Bounds on the pair-binding energy of an 11-site piece of the triangular lattice in the attractive Hubbard model

The sites, with one orbital each, lie on a triangular grid:

     1
   2
 3   4       5
   6   7   8   9
    10  11

The 17 nearest-neighbour bonds are 1–2–3–4, 6–7–8–9, 10–11, 2–4, 3–6, 4–6, 4–7, 5–8, 5–9, 6–10, 7–10, 7–11 and 8–11. The Hamiltonian is H = −t Σ hᵢⱼ + U Σ nᵢ↑nᵢ↓, where hᵢⱼ = Σσ (c†ᵢσ cⱼσ + h.c.) hops along a bond. Here t = 1 and U = −2, so energies are in units of t.

E(N) is the lowest energy of this finite lattice model with N electrons and any spin. We bound Δ = E(12) + E(10) − 2E(11).

Bounds are rounded outwards (lower ones down, upper ones up). Differences and percentages come from the printed numbers.

The one-electron levels are −3.5785, −2.3810, −1.5935, −0.6276, 0.1535, 0.4983, 1 (twice), 1.5653, 1.8950 and 2.0685, so 11 free electrons leave an open shell, with one in the orbital at 0.4983. Site by site, the frontier orbital is (0.31, −0.15, −0.56, 0.33, −0.02, 0.11, 0.45, 0.03, −0.02, −0.26, −0.42) at 0.4983.

energy | N = 10 | N = 11 | N = 12 | second difference
free electrons | −16.0542 | −15.5559 | −15.0576 | 0.0000
least interaction energy | −10 | −10 | −12 | −2
best determinant found (upper bounds) | −20.930 | −21.248 | −21.933 | −0.367
Lanczos vector (upper bounds) | −21.532 | −21.809 | −22.600 | −0.514

The Lanczos vectors have spins 0, 1/2 and 0. To prove Δ < 0, a lower bound on E(11) must exceed the mean of its neighbours' upper bounds, −22.066. For each N we minimize ⟨H⟩ over moments for which ⟨A†B⟩ is a positive semidefinite matrix and ⟨A†(Σnᵢ − N)⟩ = 0, averaging over the symmetry (5↔9), and verify the dual solution in interval arithmetic. For N = 11 every multiplet has a member with total Sᶻ = ½, so that is fixed too. Rung 0 draws A and B from 1, cᵢσ, nᵢ, nᵢ↑nᵢ↓, cᵢ↑cᵢ↓ and the spins Sᵢ, and each later rung adds a family, all together with adjoints, spin-rotated images and i ↔ j.

rung | added | most moments | seconds | E(10) ≥ | E(11) ≥ | E(12) ≥ | Δ ≥ | Δ ≤
0 | – | 625 | 0.3 | −26.055 | −25.556 | −27.058 | −9.495 | 6.980
1 | nᵢ↓cᵢ↑ on the 11 sites | 899 | 0.5 | −22.139 | −22.537 | −23.287 | −1.808 | 0.942
2 | c†ⱼ↓cᵢ↑cᵢ↓ on the 17 bonds | 2660 | 8.9 | −22.032 | −22.378 | −23.127 | −1.541 | 0.624

No rung decides the sign of Δ, which the trial states put at −0.514. The last brackets on the three energies are 0.500, 0.569 and 0.527 wide, which makes that on Δ 2.165 wide, or 421% of the trial states' |Δ|.

Rung 2 gives these bounds when it is told less about the sector. With only the mean number fixed, it admits an equal mixture of 10 and 12 electrons, so no list of operators could prove Δ < 0.

rung 2 with | E(10) ≥ | E(11) ≥ | E(12) ≥ | Δ ≥ | Δ ≤
no condition on Sᶻ | −22.032 | −22.651 | −23.127 | −1.541 | 1.170
only ⟨Σnᵢ⟩ = N | −22.032 | −22.651 | −23.127 | −1.541 | 1.170

These are some of the last rung's uncertified moments, with the symmetry-averaged trial states' in brackets.

moment | N = 10 | N = 11 | N = 12
⟨n₁⟩ | 1.421 (1.528) | 1.536 (1.635) | 1.642 (1.639)
⟨n₂⟩ | 0.941 (0.896) | 0.988 (0.941) | 1.021 (0.927)
⟨n₃⟩ | 0.777 (0.649) | 0.945 (0.853) | 1.104 (1.251)
⟨n₄⟩ | 0.781 (0.759) | 0.868 (0.819) | 0.955 (0.996)
⟨n₅⟩ | 0.816 (0.821) | 0.880 (0.833) | 0.958 (0.830)
⟨n₆⟩ | 0.940 (1.029) | 0.988 (1.024) | 1.046 (1.002)
⟨n₇⟩ | 0.720 (0.624) | 0.838 (0.823) | 0.947 (1.048)
Σ⟨nᵢ↑nᵢ↓⟩ | 3.421 (3.111) | 3.842 (3.460) | 4.519 (4.169)

Around other electron numbers, rung 2 gives:

N | E(N) ≥ | E(N) ≤ | Δ ≥ | trial Δ | Δ ≤
7 | −18.567 | −18.324 | – | – | –
8 | −20.234 | −19.954 | 0.451 | 1.063 | 1.623
9 | −20.890 | −20.521 | −1.224 | −0.444 | 0.294
10 | −22.032 | −21.532 | −0.204 | 0.734 | 1.734
11 | −22.378 | −21.809 | −1.541 | −0.514 | 0.624
12 | −23.127 | −22.600 | −0.421 | 0.789 | 1.843
13 | −23.243 | −22.602 | −1.677 | −0.595 | 0.687
14 | −23.754 | −23.199 | −0.547 | 0.595 | 1.705
15 | −23.702 | −23.201 | – | – | –